Density-matrix conditions for an eight-site piece of the triangular lattice in the extended Hubbard model

The sites, with one orbital each, lie on a triangular grid:

 1   2   3   4
       5       6
         7   8

The nine nearest-neighbour bonds are 1–2–3–4, 7–8, 2–5, 3–5, 4–6, 5–7 and 6–8. The Hamiltonian is H = −t Σ hᵢⱼ + U Σ nᵢ↑nᵢ↓ + V Σ (nᵢ − 1)(nⱼ − 1), where hᵢⱼ = Σσ (c†ᵢσ cⱼσ + h.c.) hops along a bond. Here t = −1, U = 8 and V = 3 on the bonds, so energies are in units of |t|.

We bound E₀, the lowest energy of this finite lattice model with four electrons and any spin, by minimizing ⟨H⟩ under conditions that every two-electron density matrix obeys. The dual solutions are verified in interval arithmetic.

Bounds are rounded outwards (lower ones down, upper ones up). Gaps, gains and their percentages come from the printed numbers, and those marked ≤ are rounded up.

The one-electron levels are −2, −1.662, −1, −0.757, 0.425, 1, 1.496 and 2.499, so four free electrons close a shell below a gap of 0.662. The best determinant found, which breaks spin symmetry with |n↑ − n↓| up to 0.83, gives E₀ ≤ −2.533 and a Lanczos vector of spin 0 over 784 determinants gives E₀ ≤ −3.031, a correlation energy of 0.498.

Averaged over spin rotations and the symmetry (3↔5, 4↔7, 6↔8), the one- and two-electron density matrices have 583 distinct entries, which fix ⟨H⟩ and are tied by ⟨Σnᵢ⟩ = 4 and ⟨c†c(Σnᵢ − 4)⟩ = 0. Condition D asks for ⟨A†A⟩ ≥ 0 for every combination A of products cc, which gives blocks of 36 singlet and 28 triplet pairs. Alone, it lets all 6 electron pairs take the ground state of two electrons with the one-body terms divided by 3, after the products of charges are expanded. That energy is at least −5.9025 for a singlet and −5.9348 for a triplet, so E₀ ≥ 27 + 6×(−5.9348) = −8.6088.

Q does the same for c†c†, and G for c†c less a constant, with 64 charge and 64 spin operators. T1 and T2 ask for ⟨A†A + AA†⟩ ≥ 0 with A made of ccc or of c†cc, in which three-electron terms cancel; T2 has 512 spin-½ and 224 spin-3/2 operators. Symmetry splits the blocks further.

conditions | largest block | seconds | E₀ ≥ | gap/correlation energy
DQ | 21 | 0.3 | −7.536 | 905%
DG | 34 | 0.6 | −3.409 | 76%
DQG | 34 | 0.8 | −3.408 | 76%
DQG + T1 | 85 | 1.9 | −3.345 | 63%
DQG + T2 terms within a bond | 35 | 0.8 | −3.408 | 76%
DQG + T2 terms on any two sites | 92 | 1.3 | −3.348 | 64%
DQG + T1 + T2 | 260 | 20 | −3.155 | 25%

The optima found violate the missing conditions by these lowest eigenvalues, for A with a unit vector of coefficients over distinct products of spin orbitals.

optimum | Q (singlet, triplet) | G (charge, spin) | T1 (spin ½, 3/2) | T2 (spin ½, 3/2)
D | −0.86, ≥ 0 | −1.9, ≈ 0 | −0.93, ≈ 0 | −1.9, ≈ 0
DQ | imposed | −1.0, −0.0018 | −0.50, −0.00017 | −1.0, −0.0020
DG | −0.014, ≥ 0 | imposed | −0.092, ≥ 0 | −0.16, −0.065
DQG | imposed | imposed | −0.083, ≥ 0 | −0.13, −0.062
DQG + T1 | imposed | imposed | imposed | −0.047, −0.034

A most violated T2 operator at the DQG optimum has 0.02%, 60.35% and 39.63% of its weight on one, two and three sites. Of the 0.253 that T1 and T2 gain together, T1 alone brings 25% and T2 within bonds 0%. Taking one block out of DQG lowers its unrounded bound by 4.127 for G's charge block, 1.234 for D's singlets, 0.358 for D's triplets and 0.088 for G's spin block, and by under 0.001 for Q's singlets or Q's triplets. Some of the uncertified optimal moments compare with the symmetry-averaged trial state's as follows.

moment | DQ | DQG | all five | trial state
⟨n₁⟩ | 0.015 | 0.073 | 0.077 | 0.074
⟨n₂⟩ | 0.665 | 0.830 | 0.835 | 0.861
⟨n₃⟩ | 0.651 | 0.567 | 0.561 | 0.546
⟨n₄⟩ | 0.486 | 0.472 | 0.479 | 0.494
⟨n₆⟩ | 0.523 | 0.510 | 0.504 | 0.492
⟨n₁↑n₁↓⟩ | 0.000 | 0.000 | 0.000 | 0.00006
⟨n₂↑n₂↓⟩ | 0.000 | 0.017 | 0.021 | 0.032
⟨n₃↑n₃↓⟩ | 0.000 | 0.006 | 0.012 | 0.012
⟨n₄↑n₄↓⟩ | 0.000 | 0.004 | 0.005 | 0.007
⟨n₆↑n₆↓⟩ | 0.000 | 0.004 | 0.004 | 0.004
⟨h₁₂⟩ | −0.195 | −0.476 | −0.484 | −0.493
⟨h₂₃⟩ | −0.641 | −0.589 | −0.574 | −0.619
⟨h₃₄⟩ | −0.207 | −0.705 | −0.690 | −0.752
⟨h₃₅⟩ | −0.660 | −0.398 | −0.379 | −0.195
⟨h₄₆⟩ | −0.854 | −0.638 | −0.625 | −0.624
⟨S₁·S₂⟩ | 0.000 | −0.002 | −0.003 | −0.005
⟨S₂·S₃⟩ | 0.003 | −0.096 | −0.095 | −0.113
⟨S₃·S₄⟩ | 0.000 | −0.051 | −0.049 | −0.066
⟨S₃·S₅⟩ | 0.000 | 0.010 | 0.006 | 0.018
natural occupation 1 | 1.000 | 1.429 | 1.381 | 1.452
natural occupation 2 | 1.000 | 1.279 | 1.300 | 1.385
natural occupation 3 | 0.999 | 0.624 | 0.596 | 0.451
natural occupation 4 | 0.999 | 0.441 | 0.455 | 0.432

As the electron number N varies, the first three rungs give these lower bounds.

N | best determinant | trial spin | E₀ ≤ | DQ | DG | DQG | last gap/correlation energy
2 | 8.81852 | 1 | 8.73879 | 8.73878 | 8.73878 | 8.73878 | ≤0.02%
3 | 2.068 | 1/2 | 1.781 | 0.549 | 1.712 | 1.712 | 24%
4 | −2.533 | 0 | −3.031 | −7.536 | −3.409 | −3.408 | 76%
5 | −4.493 | 1/2 | −5.352 | −13.858 | −6.337 | −6.311 | 112%
6 | −5.387 | 0 | −6.177 | −19.845 | −7.517 | −7.470 | 164%